Choosing N-representability conditions beyond P, Q and G: one C–C π bond and one C–H σ bond of thioketene

Thioketene (C₂H₂S, SMILES C=C=S, with its heavy atoms numbered from the left). Bond lengths in Å: C1–C2 1.29; C1–H5 1.08. We keep 4 electrons in 6 localized RHF/6-31G orbitals, and freeze the other 26. Filled in the mean field: 1 = σ(C1–H5), 2 = π(C1–C2). Empty: 3 = π*(C1–C2), 4 = σ*(C1–H5), 5 = outer p(C1), 6 = outer σ(C1–H5). Outer orbitals lie beyond the valence shells.

H = Σ h_pq E_pq + ½ Σ (pq|rs)(E_pq E_rs − δ_qr E_ps), where E_pq = a_p†a_q + b_p†b_q, and a and b annihilate up and down electrons. Our bounds are for this finite model, defined by these rounded integrals, with h_pq = h_qp, (pq|rs) = (qp|rs) = (rs|pq) and all others zero. Repulsion integrals under 12 were replaced by their mean field. All energies are in millihartree.
h11 = −2147, h22 = −1667, h33 = −1291, h44 = −1231, h55 = −790, h66 = −694, h14 = −142, h16 = 199, h23 = −184, h25 = 210, h35 = 113, h46 = 112
(11|11) = 674, (11|22) = 388, (11|33) = 380, (11|44) = 635, (11|55) = 408, (11|66) = 518, (22|22) = 467, (22|33) = 458, (22|44) = 377, (22|55) = 402, (22|66) = 319, (33|33) = 475, (33|44) = 370, (33|55) = 390, (33|66) = 307, (44|44) = 649, (44|55) = 402, (44|66) = 504, (55|55) = 422, (55|66) = 338, (66|66) = 460
(12|12) = 21, (13|13) = 23, (14|14) = 155, (15|15) = 12, (16|16) = 85, (23|23) = 133, (24|24) = 13, (25|25) = 59, (34|34) = 16, (35|35) = 63, (45|45) = 15, (46|46) = 64, (56|56) = 31
(11|16) = −141, (11|23) = 102, (11|25) = −67, (11|35) = −74, (11|46) = 47, (22|14) = 78, (22|16) = −29, (22|25) = −76, (22|35) = −40, (33|14) = 80, (33|16) = −34, (33|23) = −18, (33|25) = −90, (33|35) = −35, (44|14) = −20, (44|16) = −137, (44|23) = 101, (44|25) = −72, (44|35) = −80, (44|46) = 55, (55|14) = 79, (55|16) = −35, (55|23) = 77, (55|25) = −66, (55|35) = −70, (66|14) = −46, (66|16) = −87, (66|23) = 63, (66|25) = −24, (66|35) = −31, (66|46) = 56
(12|13) = 20, (12|24) = 14, (12|34) = 15, (12|45) = −14, (12|56) = 18, (13|24) = 15, (13|34) = 17, (13|45) = −15, (13|56) = 17, (14|16) = 15, (14|23) = 34, (14|25) = −44, (14|35) = −45, (14|46) = −71, (16|23) = −22, (16|25) = 23, (16|35) = 25, (16|46) = −39, (23|25) = −15, (23|35) = −68, (24|34) = 14, (25|35) = 41, (25|46) = 12, (26|56) = 16, (34|45) = −13, (35|46) = 13

How cheaply can we bound the energy E of the lowest singlet to within 0.1? The variational 2-RDM (two-electron reduced density matrix) lower bound, or bootstrap, is a semidefinite program. Its unknowns are the one- and two-body moments (expectation values), and it minimizes ⟨H⟩ under conditions that the true state meets. The moments that it finds, the minimizer, need not be those of any state. They can be taken real, and averaged over spin rotations and the changes of orbitals' signs that leave H unchanged. We start with the sum rules ⟨N⟩ = 4, ⟨E_pq N⟩ = 4⟨E_pq⟩ and ⟨S²⟩ = 0, and with ⟨O†O⟩ ≥ 0 for every O that removes two electrons (the P condition), adds two (Q) or moves one (G). At each step we try further conditions, going on to larger ones, up to a limit, if none gains much. We shortlist them by their results, and from that list keep the cheapest that meets the target, or else the cheapest that gains at least half as much as the best.

For orbital 1, say, α1 = a1†a1, β1 = b1†b1, α1′ = 1 − α1, n1 = E11, m1 = 2 − n1, S1 is its spin, and z1, s1 and d1 project on zero, single and double occupation. A configuration lists the number of electrons in each orbital. The upper bound comes from a trial state, here the lowest singlet eigenvector, at −5025.742. Its main configurations, with their weights rounded down, are 220000 95.6%, 202000 2.9%, 020200 0.65%, 111100 0.17%, 110110 0.16%, 020002 0.09%. Numbers are computed in floating point unless they are called proved. Proved bounds are rounded outwards. Unproved energies and gains can be off by 1 in their last digit, as we round them so that they add up. Working uses the printed numbers, an expectation value given without working uses the unrounded moments, and a 0 may be a small number rounded.

Step 1. P, Q and G give −5027.604, which leaves a gap of 1.862. We show a few of the moments, rounded, in units of 10⁻⁴. We mostly pick ones that differ a lot from the trial state's, or that a test below depends on.
moment | meaning | trial state | minimizer
d3 | π*(C1–C2) doubly occupied | 300 | 313
m1m2 | holes in σ(C1–H5) times holes in π(C1–C2) | 58 | 138
m1n3 | holes in σ(C1–H5) times electrons in π*(C1–C2) | 39 | 103
m2n3 | holes in π(C1–C2) times electrons in π*(C1–C2) | 1219 | 1258
m2n5 | holes in π(C1–C2) times electrons in outer p(C1) | 52 | 63
S1·S3 | spin correlation of σ(C1–H5) and π*(C1–C2) | 3 | 9
E41² | a pair from σ(C1–H5) to σ*(C1–H5) | −1642 | −1752
Against the trial state, the minimizer changes the terms of H that move no electrons by +2.41. Among the others, it saves most on moving a pair from σ(C1–H5) to σ*(C1–H5) (−1.70), then a pair from π(C1–C2) to outer p(C1) (−0.70), then a pair from σ(C1–H5) to outer σ(C1–H5) (−0.67).
With K = n3 + n4 + n5 + n6 electrons excited, ⟨K(K − 1)⟩/⟨K⟩ would be 1 for double excitations alone. It is 1.03 in the trial state and 1.23 in the minimizer, whose excitations come in larger bunches.

To find the numbered tests, we scan thousands of simple inequalities at the minimizer, and pick a few that it breaks, favouring short ones with a large estimated gain.

(1) An odd number of electrons in π*(C1–C2) and outer p(C1) leaves a net spin. With Y = 2 m2 − n3 − n5 − 1 and T = S3 + S5, Y + 2Tz is odd, so its square is at least 1, and averaging over rotations gives 3Y² + 4T² ≥ 3.
⟨Y²⟩ = ⟨1 + 3 n3 + 3 n5 + 8 z2 + 2 d3 + 2 d5 − 4 m2n3 − 4 m2n5 + 2 n3n5⟩ = 10000 + 3(634) + 3(44) + 8(318) + 2(313) + 2(10) − 4(1258) − 4(63) + 2(3) = 9946
⟨T²⟩ = ⟨¾ s3 + ¾ s5 + 2 S3·S5⟩ = ¾(9) + ¾(24) + 2(−1) = 22.75
⟨3Y² + 4T² − 3⟩ = 3(9946) + 4(22.75) − 30000 = −71, which is impossible. The trial state gives 43. Mixing in 71/114 ≈ 62% of the trial state would repair it, so alone it can close at most that much of the gap.

(2) The spin of σ(C1–H5) can couple to π*(C1–C2) only while that holds one electron, and S1·S3 is −¾ in a singlet and ¼ in a triplet. So S1·S3 ≤ ¼ s3.
⟨¼ s3 − S1·S3⟩ = ¼(9) − 9 = −6.75, which is impossible. The trial state gives 3. So alone it can close at most 6.75/9.75 ≈ 69% of the gap.

Erdahl's T1 condition is ⟨O†O + OO†⟩ ≥ 0 for any sum O of products of three annihilators. The three-body terms cancel. T2 is like T1, but for products of a creator followed by two annihilators. T2′ extends T2 by letting each of its two squares add its own single annihilators, on any of the same orbitals, to O. Braces limit O to some orbitals. Doublet or quartet limits O to that spin. We can ask that a few orbitals have a positive reduced density matrix, with only the electron numbers and spins that the other orbitals can complete. Its higher moments are new unknowns, shared with any other condition on those orbitals. The stability condition is ⟨[O†, [H, O]]⟩ ≥ 0 for every combination O of the E_pq, which keeps N and S and so can't lower the energy.
A condition's cost is its number of Lagrange multipliers: one for an equation or inequality, and r(r + 1)/2 for each spin block with r rows, which makes 2034 for P, Q and G. Its least eigenvalue is that of its matrix at the current minimizer, in the moments' units, with a row for each distinct product of operators. Its gain is the rise in the bound when we add it and solve again. A density matrix has a row for each allowed state. Higher moments are chosen to make the least eigenvalue as large as possible, even where kept conditions share them.
To search for good orbitals for a type of condition, we estimate the gains of many choices, solve with up to three of the most promising, and list the best. Other candidates may just take the orbitals of a numbered test. In all we solve with 16 conditions, and list 8.
condition | cost | least eigenvalue | gain
(2) alone | 1 | – | 0.072
(1) alone | 1 | – | 0.036
(1) for every choice of orbitals | 60 | – | 0.061
T2′ on {1,3} | 81 | −12 | 0.060
density matrix of {1,2,3} | 91 | −1.5 | 0.243
T1 on {1,2,3,4} | 220 | −10 | 0.252
quartet T2 on {1,2,3,4} | 300 | −19 | 0.816
stability condition | 666 | – | 0.000
Nothing comes from the stability condition, since P, Q and G are the same in any orbitals, so that no rotation of the minimizer can lower its energy. We keep quartet T2 on {1,2,3,4}, and the gap falls to 1.046.

Step 2.
moment | meaning | trial state | minimizer
d5 | outer p(C1) doubly occupied | 6 | 9
m1m2 | holes in σ(C1–H5) times holes in π(C1–C2) | 58 | 105
m1n4 | holes in σ(C1–H5) times electrons in σ*(C1–H5) | 309 | 330
m2n6 | holes in π(C1–C2) times electrons in outer σ(C1–H5) | 12 | 41
E61² | a pair from σ(C1–H5) to outer σ(C1–H5) | −629 | −685

(3) An odd number of electrons in π(C1–C2) leaves a net spin. With Y = m2 − 1 and T = S2 + 2 S5, Y + 2Tz is odd, so 3Y² + 4T² ≥ 3.
⟨Y²⟩ = ⟨1 − m2 + 2 z2⟩ = 10000 − 678 + 2(314) = 9950
⟨T²⟩ = ⟨¾ s2 + 3 s5 + 4 S2·S5⟩ = ¾(49) + 3(24) + 4(−19) ≈ 33
⟨3Y² + 4T² − 3⟩ = 3(9950) + 4(33) − 30000 = −18, which is impossible. The trial state gives 15.9. So alone it can close at most 18/33.9 ≈ 53% of the gap.

(4) This tests the amplitude for moving a pair from σ(C1–H5) to outer σ(C1–H5) with the T1 operators u = a1b1a4, v = a2b2a4 and w = a4a6b6, writing (u,v) for ⟨u†v + vu†⟩.
(u,u) = ⟨α1β1α4 + α1′β1′α4′⟩ = ⟨½ n4 + z1 − ½ m1n4⟩ = ½(179) + 85 − ½(330) = 9.5
(v,v) = ⟨α2β2α4 + α2′β2′α4′⟩ = ⟨½ n4 + z2 − ½ m2n4⟩ = ½(179) + 314 − ½(65) = 371
(w,w) = ⟨α4α6β6 + α4′α6′β6′⟩ = ⟨1 − ½ n4 − n6 + d6 + ½ n4n6⟩ = 10000 − ½(179) − 35 + 13 + ½(9) = 9893
(u,v) = ⟨a2†b2†b1a1⟩ = ⟨½ E21²⟩ = ½(51) = 25.5
(u,w) = ⟨a6†b6†b1a1⟩ = ⟨½ E61²⟩ = ½(−685) = −342.5
(v,w) = ⟨a6†b6†b2a2⟩ = ⟨½ E62²⟩ = ½(142) = 71
For O = 20u − v + w, (O,O) = 400(9.5) + 371 + 9893 − 40(25.5) + 40(−342.5) − 2(71) = −798, which is impossible. The trial state gives 1437.

Three sets in braces give the orbitals for each of O's three factors.
We solve with 26 conditions, and list 12.
condition | cost | least eigenvalue | gain
(3) alone | 1 | – | 0.015
(4) with any coefficients | 6 | −4.5 | 0.068
density matrix of {2,5} | 15 | −0.21 | 0.015
T2′ on {2,5} | 81 | −0.84 | 0.015
density matrix of {1,4,6} | 91 | −0.66 | 0.099
T2 on {2,3,5}†{5}{2,3} | 99 | −1.3 | 0.042
T1 on {1,2,4,6} | 220 | −4.9 | 0.087
quartet T2 on {1,2,3,5} | 300 | −1.5 | 0.054
T2′ on {1,4,6} | 606 | −3.5 | 0.067
T1 on {1,3,4,5,6} | 875 | −6.0 | 0.149
T2 on {1,2,4,5,6}†{2,3}{2,3,5} | 940 | −4.1 | 0.127
T1 on {1,4}{1,2,4,6}{2,3,4,5,6} | 1008 | −5.8 | 0.185
We keep the density matrix of {1,4,6}, and the gap falls to 0.947.

Step 3. The unit is now 10⁻⁵.
moment | meaning | trial state | minimizer
d5 | outer p(C1) doubly occupied | 59 | 97
m1m2 | holes in σ(C1–H5) times holes in π(C1–C2) | 579 | 915
m2n6 | holes in π(C1–C2) times electrons in outer σ(C1–H5) | 121 | 313
S1·S5 | spin correlation of σ(C1–H5) and outer p(C1) | 0 | 14
E52² | a pair from π(C1–C2) to outer p(C1) | −4695 | −5564

(5) W = 3 S2·S5 − S1·S5 vanishes unless outer p(C1) has an unpaired electron. If only orbital 2 has one too, W ≥ −9/4, and if only 1 has, W ≥ −¼. If both have, W is ½ in the quartet and −½ ± ½√13 in the doublets. So, rounding down, W ≥ −(19/8) s5.
⟨(19/8) s5 + 3 S2·S5 − S1·S5⟩ = (19/8)(234) + 3(−195) − 14 ≈ −43, which is impossible. The trial state gives 64. So alone it can close at most 43/107 ≈ 40% of the gap.

We solve with 15 conditions, and list 8.
condition | cost | least eigenvalue | gain
(5) alone | 1 | – | 0.012
density matrix of {1,2,5} | 91 | −1.9 | 0.074
quartet T2 on {1,2,3,5} | 300 | −18 | 0.069
density matrices of {1,2,5}, {2,3,5}, {2,4,5} and {2,5,6} | 364 | −2.5 | 0.167
density matrix of {1,2,3,5} | 507 | −3.1 | 0.382
T2′ on {2,3,5} | 606 | −18 | 0.086
T1 on {1,3,4,5,6} | 875 | −24 | 0.066
T1 on {1,4}{1,2,4,6}{2,3,4,5,6} | 1008 | −35 | 0.118
We keep the density matrix of {1,2,3,5}, and the gap falls to 0.565.

Step 4. The unit is now 10⁻⁴.
moment | meaning | trial state | minimizer
m1m2 | holes in σ(C1–H5) times holes in π(C1–C2) | 58 | 76
m2n6 | holes in π(C1–C2) times electrons in outer σ(C1–H5) | 12 | 26
n3n6 | electrons in π*(C1–C2) times electrons in outer σ(C1–H5) | 6 | 16
E32² | a pair from π(C1–C2) to π*(C1–C2) | −3393 | −3418
E61E32 | electrons from σ(C1–H5) to outer σ(C1–H5) and from π(C1–C2) to π*(C1–C2) | 421 | 506
Against the trial state, the minimizer changes the terms of H that move no electrons by +1.26. Among the others, it saves most on moving two electrons from σ(C1–H5) and π(C1–C2) to π*(C1–C2) and outer σ(C1–H5) (−0.37), then a pair from π(C1–C2) to π*(C1–C2) (−0.33), then two electrons from σ(C1–H5) and π(C1–C2) to σ*(C1–H5) and outer p(C1) (−0.33).

We solve with 14 conditions, and list 8.
condition | cost | least eigenvalue | gain
quartet T2 on {1,3,4,6} | 300 | −1.1 | 0.015
density matrices of {1,2,4}, {1,2,6}, {2,4,6} and {3,4,6} | 364 | −0.24 | 0.056
density matrices of {1,2,5}, {2,3,5}, {2,4,5} and {2,5,6} | 364 | −0.01 | 0.003
density matrix of {1,2,4,6} | 507 | −0.30 | 0.147
T1 on {1,2,3,4,5} | 875 | −4.1 | 0.031
density matrices of {1,2,4,6} and {1,3,4,6} | 1014 | −0.30 | 0.163
all of T1 | 2695 | −5.2 | 0.150
T2 on {3,4,6}†{1,2,5}{2,3,4,6} | 2976 | −2.4 | 0.056
The last addition has cut the gain of the density matrices of {1,2,5}, {2,3,5}, {2,4,5} and {2,5,6} from 0.167 to 0.003. We keep the density matrix of {1,2,4,6}, and the gap falls to 0.418.

Step 5.
moment | meaning | trial state | minimizer
m1 | holes in σ(C1–H5) | 205 | 211
m2 | holes in π(C1–C2) | 660 | 670
n3 | electrons in π*(C1–C2) | 623 | 631
E32² | a pair from π(C1–C2) to π*(C1–C2) | −3393 | −3417
E41E52 | electrons from σ(C1–H5) to σ*(C1–H5) and from π(C1–C2) to outer p(C1) | 806 | 843

We solve with 14 conditions, and list 8.
condition | cost | least eigenvalue | gain
density matrices of {1,3,4}, {1,3,6}, {1,4,5} and {1,5,6} | 364 | 0.01 | 0.000
density matrix of {1,3,4,6} | 507 | −0.02 | 0.016
stability condition | 666 | – | 0.000
quartet T2 on {1,3,4,6}†{1,3,4,6}{2,3,4,6} | 820 | −1.3 | 0.039
T1 on {1,2,3,4,5} | 875 | −0.92 | 0.007
quartet T2 on {2,3,5,6}†{1,3,4,5,6}{2,3,4,5,6} | 1830 | −1.7 | 0.089
all of T1 | 2695 | −3.4 | 0.093
T2′ on {1,3,4,6} | 2928 | −0.13 | 0.001
We keep quartet T2 on {2,3,5,6}†{1,3,4,5,6}{2,3,4,5,6}, and the gap falls to 0.329.

Step 6.
moment | meaning | trial state | minimizer
m1 | holes in σ(C1–H5) | 205 | 210
m2 | holes in π(C1–C2) | 660 | 668
n3 | electrons in π*(C1–C2) | 623 | 629
E32² | a pair from π(C1–C2) to π*(C1–C2) | −3393 | −3407
E41E52 | electrons from σ(C1–H5) to σ*(C1–H5) and from π(C1–C2) to outer p(C1) | 806 | 837

condition | cost | least eigenvalue | gain
stability condition | 666 | – | 0.000
all of T1 | 2695 | −2.4 | 0.044
quartet T2 | 4095 | −2.1 | 0.115
We keep quartet T2, and the gap falls to 0.214.

In one more step we solve with 4 conditions, but the one that we would keep narrows the gap by only 7%. We stop without it.

These six additions cost 7330, and fall short of the target. Leaving out each addition in turn would lose 0.000, 0.000, 0.016, 0.011, 0.000 and 0.115. For comparison, P, Q and G would leave 0.630 with all of T1 at a cost of 2695, or 0.020 with all of T2′ at a cost of 30201.

For the conditions that we kept, the Lagrange multipliers write H as a constant plus terms with nonnegative expectation values (a sum-of-squares certificate, too long to print). Rounding them and the trial state, checking in exact arithmetic and rounding the result outwards proves −5025.957 ≤ E ≤ −5025.742.
Evaluating the certificate in the trial state shows where the remaining gap is, rounded so as to add up: 0.010 in P, 0.009 in Q, 0.113 in G, 0.006 in the density matrix of {1,2,3,5}, 0.005 in the density matrix of {1,2,4,6} and 0.071 in quartet T2. The other conditions have under 0.001 each.